Building Bazley's bound for ¹Ag, ³B₂u and ¹B₂u in He₄H₂⁸⁺ (2 × 3 ladder, R = 1.25 bohr)

Two electrons move in the continuum around fixed nuclei: He(1), H(1) and He(2) are one row of a square grid of spacing R, and He(3), H(2) and He(4) lie beside them in that order, where R = 1.25. In atomic units Ĥ = h₁ + h₂ + 1/r₁₂, with h = −∇²/2 − 2/r_He(1) − 1/r_H(1) − 2/r_He(2) − 2/r_He(3) − 1/r_H(2) − 2/r_He(4). Energies omit the nuclear repulsion, 1/1.25 + 4·2/1.25 + 2·4/1.25 + 4·2/1.7678 + 2·4/2.5 + 2·4/2.7951 ≈ 24.188. The point group is D2h, with He(1) at (−0.63, −1.25, 0) and H(1) at (−0.63, 0, 0) and the others placed by symmetry. In each of the sectors ¹Ag (totally symmetric), ³B₂u (transforming like y) and ¹B₂u, the levels are E₀ ≤ E₁ ≤ …, with each multiplet counted once. Which configurations carry the lower bound on E₀?

Bounds are rounded outwards (lower ones down, upper ones up). Gaps and percentages come from the printed numbers.

The states of h below −2.17 are counted by the eigenvalues above 1 of its Birman–Schwinger kernel. Expanding that in 1710 Sturmians, with a bound on the rest, shows that eigenvalue number 31 is at most 0.978, so there are only 30: 8×ag + 5×b₂u + 5×b₃u + 3×b₁g + 4×b₁u + 2×b₃g + 2×b₂g + au. Gaussian orbitals |i⟩ approximate those, and b₂u + ag more allow for correlation. Bounds on their residuals prove h ≥ Σ eᵢ|i⟩⟨i| − 2.17(1 − P), where P projects on all 32. These are the main ones used below, with their radius about the centre of charge, their mean inverse distance from each kind of centre (which shows where they sit) and their e:

orbital | √⟨r²⟩ | ⟨1/r_He(1)⟩ | ⟨1/r_H(1)⟩ | e
1ag | 1.20 | 0.87 | 0.99 | −7.344
1b₂u | 1.42 | 0.97 | 0.74 | −6.882
1b₃u | 1.40 | 0.86 | 0.91 | −5.958
1b₁g | 1.55 | 0.98 | 0.69 | −5.548
2ag | 1.4 | 0.82 | 1.03 | −5.492
1b₁u | 1.4 | 0.61 | 0.77 | −4.724
2b₃u | 1.5 | 0.78 | 0.97 | −4.171
1b₃g | 1.8 | 0.62 | 0.61 | −3.991
3ag | 1.8 | 0.56 | 0.69 | −3.931
2b₂u | 2.0 | 0.63 | 0.64 | −3.712
3b₂u | 2.1 | 0.57 | 0.55 | −3.241

Without repulsion a configuration has its bare energy, the sum of its e. A state with an electron outside P is only known to lie above −7.344 − 2.17 = −9.514, a ceiling on every bound from these orbitals. Bazley's projection restores part of the repulsion: by Cauchy–Schwarz, 1/r₁₂ is at least the operator that is (Q r₁₂ Q)⁻¹ on a set Q of configurations and 0 elsewhere, so that replacement lowers every level. A bound is set either by an eigenvalue of the matrix inside Q or by something left outside. Q starts from the lowest configuration. Each later step adds the lowest one outside if that holds the bound down, and otherwise the one that gains most at that step. The first few give a certificate: with their bare energies D on a diagonal and a rounded matrix M ≥ Q r₁₂ Q, completing squares in D + M⁻¹ − x leaves as many negative ones as there are eigenvalues below x. That is done with the exact M⁻¹ and shown rounded, without terms under 0.0005, and rounding M and x can leave it a little below the table's row for the same configurations. The conclusions use each table's last row, and not these short certificates.

¹Ag has 9·10/2 (ag⊗ag) + 6·7/2 (b₂u⊗b₂u) + 5·6/2 (b₃u⊗b₃u) + 3·4/2 (b₁g⊗b₁g) + 4·5/2 (b₁u⊗b₁u) + 2·3/2 (b₃g⊗b₃g) + 2·3/2 (b₂g⊗b₂g) + 1·2/2 (au⊗au) = 104 configurations. From above, 128 correlated Gaussians give −13.9504, which leaves 0.7376 to recover from bare (1ag)².

added to Q | its bare energy | bound set by | E₀ ≥ | recovered
(1ag)² | −7.344 − 7.344 = −14.688 | Q's matrix | −14.041 | 87.7%
(1b₂u)² | −6.882 − 6.882 = −13.764 | Q's matrix | −14.022 | 90.3%
1ag 2ag | −7.344 − 5.492 = −12.836 | Q's matrix | −14.011 | 91.8%
(1b₃u)² | −5.958 − 5.958 = −11.916 | Q's matrix | −14.002 | 93.0%
1ag 3ag | −7.344 − 3.931 = −11.275 | Q's matrix | −13.995 | 94.0%
(2ag)² | −5.492 − 5.492 = −10.984 | Q's matrix | −13.991 | 94.5%
(1b₁u)² | −4.724 − 4.724 = −9.448 | Q's matrix | −13.988 | 94.9%
all 104 |  | Q's matrix | −13.974 | 96.8%

For the first three, with x = −14.012:

rows of M | rows of M⁻¹, to four decimals | diagonal of D + M⁻¹ − x
1.547  −0.510  0.287 | 0.7202  0.1844  −0.0703 | 0.0442
−0.510  1.792  −0.526 | 0.1844  0.6664  0.1905 | 0.9144
0.287  −0.526  1.562 | −0.0703  0.1905  0.7173 | 1.8933

The quadratic form is about 1.893(v₃ − 0.037v₁ + 0.101v₂)² + 0.895(v₂ + 0.214v₁)² + 0.0007v₁². Outside Q nothing is below (1b₃u)² at −11.916, so E₀ ≥ −14.012, against the table's −14.011.

³B₂u has 9·6 (ag⊗b₂u) + 5·3 (b₃u⊗b₁g) + 4·2 (b₁u⊗b₃g) + 2·1 (b₂g⊗au) = 79 configurations. From above, 128 correlated Gaussians give −13.7300, which leaves 0.4960 to recover from bare 1ag 1b₂u.

added to Q | its bare energy | bound set by | E₀ ≥ | recovered
1ag 1b₂u | −7.344 − 6.882 = −14.226 | Q's matrix | −13.772 | 91.5%
1b₂u 2ag | −6.882 − 5.492 = −12.374 | Q's matrix | −13.751 | 95.8%
1ag 2b₂u | −7.344 − 3.712 = −11.056 | Q's matrix | −13.747 | 96.6%
1b₃u 1b₁g | −5.958 − 5.548 = −11.506 | Q's matrix | −13.745 | 97.0%
2ag 2b₂u | −5.492 − 3.712 = −9.204 | Q's matrix | −13.744 | 97.2%
1b₂u 3ag | −6.882 − 3.931 = −10.813 | Q's matrix | −13.743 | 97.4%
1b₁g 2b₃u | −5.548 − 4.171 = −9.719 | Q's matrix | −13.742 | 97.6%
all 79 |  | Q's matrix | −13.738 | 98.4%

For the first three, with x = −13.75:

rows of M | rows of M⁻¹, to four decimals | diagonal of D + M⁻¹ − x
2.21  −0.52  0.25 | 0.4843  0.1159  −0.0400 | 0.0083
−0.52  2.07  −0.30 | 0.1159  0.5207  0.0589 | 1.8967
0.25  −0.30  2.16 | −0.0400  0.0589  0.4758 | 3.1698

The quadratic form is about 3.170(v₃ − 0.013v₁ + 0.019v₂)² + 1.896(v₂ + 0.062v₁)² + 0.0006v₁². Outside Q nothing is below 1b₃u 1b₁g at −11.506, so E₀ ≥ −13.75, against the table's −13.747.

¹B₂u has 9·6 (ag⊗b₂u) + 5·3 (b₃u⊗b₁g) + 4·2 (b₁u⊗b₃g) + 2·1 (b₂g⊗au) = 79 configurations. From above, 128 correlated Gaussians give −13.2109, which leaves 1.0151 to recover from bare 1ag 1b₂u.

added to Q | its bare energy | bound set by | E₀ ≥ | recovered
1ag 1b₂u | −7.344 − 6.882 = −14.226 | Q's matrix | −13.377 | 83.6%
1b₃u 1b₁g | −5.958 − 5.548 = −11.506 | Q's matrix | −13.352 | 86.1%
1b₂u 2ag | −6.882 − 5.492 = −12.374 | Q's matrix | −13.335 | 87.8%
1ag 2b₂u | −7.344 − 3.712 = −11.056 | Q's matrix | −13.323 | 89.0%
1b₂u 3ag | −6.882 − 3.931 = −10.813 | Q's matrix | −13.316 | 89.6%
1b₁u 1b₃g | −4.724 − 3.991 = −8.715 | Q's matrix | −13.312 | 90.0%
1ag 3b₂u | −7.344 − 3.241 = −10.585 | Q's matrix | −13.308 | 90.4%
all 79 |  | Q's matrix | −13.280 | 93.2%

For the first three, with x = −13.336:

rows of M | rows of M⁻¹, to four decimals | diagonal of D + M⁻¹ − x
1.178  −0.259  −0.225 | 0.9141  0.1719  0.1435 | 0.0241
−0.259  1.417  −0.048 | 0.1719  0.7388  0.0497 | 2.5688
−0.225  −0.048  1.491 | 0.1435  0.0497  0.6939 | 1.6559

The quadratic form is about 2.569(v₂ + 0.067v₁ + 0.019v₃)² + 1.655(v₃ + 0.085v₁)² + 0.0007v₁². Outside Q nothing is below 1ag 2b₂u at −11.056, so E₀ ≥ −13.336, against the table's −13.335.

Taking out of the full Q every configuration with an orbital of one symmetry lowers the bounds by:

orbitals | ¹Ag | ³B₂u | ¹B₂u
ag | 0.714 (to bare (1ag)²) | 0.488 (to bare 1ag 1b₂u) | 0.946 (to bare 1ag 1b₂u)
b₂u | 0.020 | 0.488 (to bare 1ag 1b₂u) | 0.946 (to bare 1ag 1b₂u)
b₃u | 0.012 | 0.003 | 0.031
b₁g | 0.002 | 0.003 | 0.031
b₁u | 0.004 | 0.001 | 0.006
b₃g | 0.001 | 0.001 | 0.006
b₂g | under 0.001 | under 0.001 | under 0.001
au | under 0.001 | under 0.001 | under 0.001

The full bounds took 38 s. In the vector that attains each (uncertified), the slack comes from the projected repulsion and from replacing h by e. Those two parts reach from the unrounded bound up to that vector's own true energy, and so need not add up to the gap to the Gaussians' upper bound. That gap is also given relative to the ionization energy (the ion's ground energy, from a separate trial function, less this level's upper bound: −7.342 + 13.950 = 6.608 for ¹Ag, −7.342 + 13.730 = 6.388 for ³B₂u, −7.342 + 13.210 = 5.868 for ¹B₂u).

sector | leading weights | true − projected repulsion | ⟨h₁ + h₂⟩ − bare | gap
¹Ag | (1ag)² 0.928, (1b₂u)² 0.063, 1ag 2ag 0.0051 | 0.6609 − 0.6368 = 0.0241 | 0.0045 | 0.0236 (0.36%)
³B₂u | 1ag 1b₂u 0.994, 1b₂u 2ag 0.0048, 1ag 2b₂u 0.00025 | 0.4807 − 0.4772 = 0.0035 | 0.0047 | 0.0080 (0.13%)
¹B₂u | 1ag 1b₂u 0.983, 1b₂u 2ag 0.0075, 1b₃u 1b₁g 0.0051 | 0.9876 − 0.9047 = 0.0829 | 0.0045 | 0.0691 (1.2%)